Exactly solvable pieces for the spin-1 Heisenberg model on a modulated simple cubic lattice, J = (1/4, 1, 1/3, 1)

Spins 1 sit on an infinite simple cubic lattice with a periodic pattern of couplings. Its 3D cell has eight sites (A1 to A8), and A7(0,−1,0) is A7 shifted by (0,−1,0) cells. Each cell's 24 bonds form four symmetry classes:
class 1, J₁ = 1/4: A1–A5, A2–A3, A4–A7(0,−1,0), A6–A8(0,1,0) (making dimers)
class 2, J₂ = 1: A1–A2, A1–A2(0,1,0), A3–A5, A3–A5(0,−1,0), A4–A8, A4–A8(0,0,−1), A6–A7, A6–A7(0,0,1) (making chains)
class 3, J₃ = 1/3: A1–A5(0,0,1), A2–A3(0,0,1), A4–A7, A6–A8 (making dimers)
class 4, J₄ = 1: A1–A4(1,0,1), A1–A6, A2–A7(1,−1,1), A2–A8, A3–A4, A3–A6(1,−1,0), A5–A7, A5–A8(1,0,0) (making chains)
H = Σ J Sᵢ·Sⱼ counts each bond once, with ħ = 1. Bound the ground-state energy per site, e.

Decimal bounds are rounded outwards (lower ones down, upper ones up). Gaps and percentages come from the printed numbers.

Let cₖ be the mean of ⟨S·S⟩ over class k. The classes have 1/2, 1, 1/2 and 1 bonds per site, so e = (1/8)c₁ + c₂ + (1/6)c₃ + c₄. An operator inequality on a small piece, averaged over its symmetry copies, constrains c₁, c₂, c₃ and c₄ in any state. Minimizing e under such constraints gives a lower bound. A piece's sites are numbered as listed, and a sum of spins shares its letter with its quantum number.

Single bonds allow −2 ≤ c₁, c₂, c₃, c₄ ≤ 1, so e ≥ −55/12, with the optimum c = (−2, −2, −2, −2).

Stars.
(a) On the four-arm star {A1, A2, A6, A2(0,1,0), A4(1,0,1)}, K = S₂+S₃+S₄+S₅ and T = S₁+K give S₁·K = (1/2)T(T+1) − (1/2)K(K+1) − 1, with minimum −5 at (K, T) = (4, 3) (next −4 at (3, 2), then −3 at (2, 1)). Its bonds 1–2, 1–4 (class 2) and 1–3, 1–5 (class 4) give 2c₂ + 2c₄ ≥ −5, which the last optimum's −8 violates.
(b) On the five-arm star {A1, A2, A5, A6, A2(0,1,0), A4(1,0,1)}, K = S₂+…+S₆ and T = S₁+K give S₁·K = (1/2)T(T+1) − (1/2)K(K+1) − 1, with minimum −6 at (K, T) = (5, 4) (next −5 at (4, 3), then −4 at (3, 2)). Its bonds 1–3 (class 1), 1–2, 1–5 (class 2) and 1–4, 1–6 (class 4) give c₁ + 2c₂ + 2c₄ ≥ −6, which the last optimum's −10 violates.
(c) The five-arm star {A1, A2, A6, A2(0,1,0), A5(0,0,1), A4(1,0,1)} has the levels of (b). Its bonds 1–2, 1–4 (class 2), 1–5 (class 3) and 1–3, 1–6 (class 4) give 2c₂ + c₃ + 2c₄ ≥ −6, which the last optimum's −10 violates.
By (a), (b) and (c), e = (5/24)(2c₂ + 2c₄) + (1/8)(c₁ + 2c₂ + 2c₄) + (1/6)(2c₂ + c₃ + 2c₄) ≥ −25/24 − 3/4 − 1 = −67/24, now at c = (−1, −1, −1, −3/2).

Complete multipartite pieces.
(d) On the square {A1, A7, A5, A6} (opposite corners first), K = S₁+S₂, L = S₃+S₄ and T = K+L give K·L = (1/2)T(T+1) − (1/2)L(L+1) − (1/2)K(K+1), with minimum −6 at (K, L, T) = (2, 2, 0) (next −5 at (2, 2, 1)). Its bonds 1–3 (class 1), 2–4 (class 2) and 1–4, 2–3 (class 4) give c₁ + c₂ + 2c₄ ≥ −6, which the last optimum's −5 satisfies.
They gain nothing, as c = (−1, −1, −1, −3/2) still satisfies all 4 inequalities kept for these pieces. The others aren't listed here.

Trial states give upper bounds.
Put A2, A4, A5 and A6 down and A1, A3, A7 and A8 up in every cell. Then 4 of 4, 8 of 8, 4 of 4 and 8 of 8 bonds are antiparallel, so c = (−1, −1, −1, −1) and e ≤ −55/24 < −2.2916.
On each antiparallel bond of class 2 or 4, with i up and j down, now apply exp(−2iθ SˣᵢSʸⱼ), and write s = sin θ, u = cos θ. These gates commute, and a partner of spin S shortens a site's mean spin by u^(2S). Summing 2S over a site's partners gives m = 8. With g = uᵐ⁻¹, a gated bond's ⟨S·S⟩ is multiplied by gᵢgⱼ + s(gᵢ + gⱼ), and any other's by u^(2S) for each partner that its ends don't share:
  c₁ = −u¹⁶
  c₂ = −u¹⁴ − 2su⁷
  c₃ = −u¹⁶
  c₄ = −u¹⁴ − 2su⁷
At s = 0.11, c ≈ (−0.9072, −1.1291, −0.9072, −1.1291) and e ≤ −2.5228.

Each row keeps the pieces above it, except in the last column. Gaps run from the exact fractions above to the −2.5228 of the gated state, relative to its magnitude.
pieces added | inequalities kept for these pieces (the strongest for each left side) | e ≥ | gap | e ≥ from these and single bonds
single bonds | 8 | −4.5834 | 82% | −4.5834
stars | 28 | −2.7917 | 11% | −2.7917
complete multipartite pieces | 4 | −2.7917 | 11% | −4.0000
The last column also rests on:
  c₂ + c₃ + 2c₄ ≥ −6, from equal weights on the square {A1, A8, A2, A6} (opposite corners first)
  for complete multipartite pieces, e = (17/24)c₂ + (5/12)c₄ + (1/8)(c₁ + c₂ + 2c₄) + (1/6)(c₂ + c₃ + 2c₄) ≥ −17/12 − 5/6 − 3/4 − 1 = −4
Of the inequalities kept in all rows together, 27 aren't printed above, as no bound in the table needs them.

So −2.7917 ≤ e ≤ −2.5228. The gated state leaves slack 0.4836 in (a), 0.5764 in (b) and 0.5764 in (c). Multiplied by 5/24, 1/8 and 1/6, that is 37%, 27% and 36% of the gap of 0.2689. With e ≤ −2.5228, single bonds and the lettered inequalities force c₂ ≤ 0.061; c₃ ≤ 0.614; c₄ ≤ 0.061.

Varying J₁ alone also uses:
  c₁ + 2c₂ + c₃ + 2c₄ ≥ −7, from equal weights on the six-arm star {A1, A2, A5, A6, A2(0,1,0), A5(0,0,1), A4(1,0,1)}
The bound is then a broken line:
J₁ | optimal c | e ≥
0 to 1 | (−1, −1, −1, −3/2) | −8/3 − (1/2)J₁
1 to 2 | (−2, −1, −1, −1) | −13/6 − J₁